The mixture A₆B in a one-dimensional trap, with contact forces

Six bosons A of mass 2 and one particle B of mass 1 move in ℝ, each with p²/2m + ½mx² (ħ = ω = 1). A pair at distance r has V = 0.5δ(r) for AA and V = δ(r) for AB. E is the ground-state energy.

Bounds, including those on the pairs' levels, are rounded outwards (lower ones down, upper ones up); a tiny safety margin can shift even round values. The gap and its percentage come from the printed numbers.

The total mass is 12 + 1 = 13. Post's identity makes H − 1/2 a sum of pair terms ½wp² + ½kr² + V, with k = mm′/13 and w = (m + m′)²/(13mm′). For gδ(r) the lowest level is η√(wk), where 2Γ(¾ − η/2)/Γ(¼ − η/2) = −γ and γ = g/(w³k)^¼.
pair | number | k | w | √(wk) | γ | η | level ≥
AA | 15 | 4/13 | 4/13 | 0.3077 | 1.625 | 1.0263 | 0.3157
AB | 6 | 2/13 | 9/26 | 0.2308 | 3.538 | 1.2269 | 0.2831
So E ≥ 0.5 + 15 × 0.3157 + 6 × 0.2831 = 6.9341.

The internal kinetic energy of A₆ can be reshared, since any normalized mix of pᵢ − P/N, pⱼ − P′/N′ and two species' relative momentum is conjugate to r, with P and P′ their total momenta. A share s from N bosons of total mass M gives like pairs w = 4s/M, and n unlike pairs √w = Σ√(s(N − 1)²/Mn) + √((M + M′)²/13MM′n). A gives 0.87 (was 12/13) to AA and 0.13 (was 1/13) to AB (10 ms to optimize).
pair | w, rounded down | √(wk) | γ | η | level ≥
AA | 0.87 × 1/3 ≥ 0.29000 | 0.2987 | 1.6988 | 1.0387 | 0.3102
AB | [√(0.13 × 25/72) + √(13/72)]² ≥ 0.40624 | 0.2500 | 3.138 | 1.1995 | 0.2998
Now E ≥ 0.5 + 15 × 0.3102 + 6 × 0.2998 = 6.9518.

From above take exp(−½Σar²), with a = 0.17 for AA and 0.051 for AB. A pair has ⟨r²⟩ = (1/2)R and ⟨δ⟩ = 1/√(πR), where R is its resistance in a network of conductances a. Modes within A have stiffness 6 × 0.17 + 1 × 0.051 = 1.071. Energies are rounded up.
pair | R | (1/4)a(1/m + 1/m′) | (1/4)kR | ⟨V⟩ | all such pairs
AA | 2/1.071 ≈ 1.867 | 0.0425 | 0.1437 | 0.2065 | 5.8905
AB | (5/6)/1.071 + 1/0.3060 ≈ 4.046 | 0.0192 | 0.1557 | 0.2805 | 2.7324
With the centre of mass, E ≤ 9.1229.

So 6.9518 ≤ E ≤ 9.1229. The gap 2.1711 is 45% of the trial state's Σ|⟨V⟩| = 4.78, and resharing gained little. Gaussians of the unrounded widths overshoot the reshared levels by totals of 1.1824 for AA and 0.9690 for AB, leaving 0.0197 for the trial state's extra kinetic energy and rounding.

Changing only AB gives:
V for AB | A's share to AB | Post | reshared | upper
−δ(r) | 0.63 | −3.404 | 0.391 | 4.066
0.5δ(r) | 0.08 | 6.689 | 6.689 | 8.213
2δ(r) | 0.19 | 7.105 | 7.167 | 10.620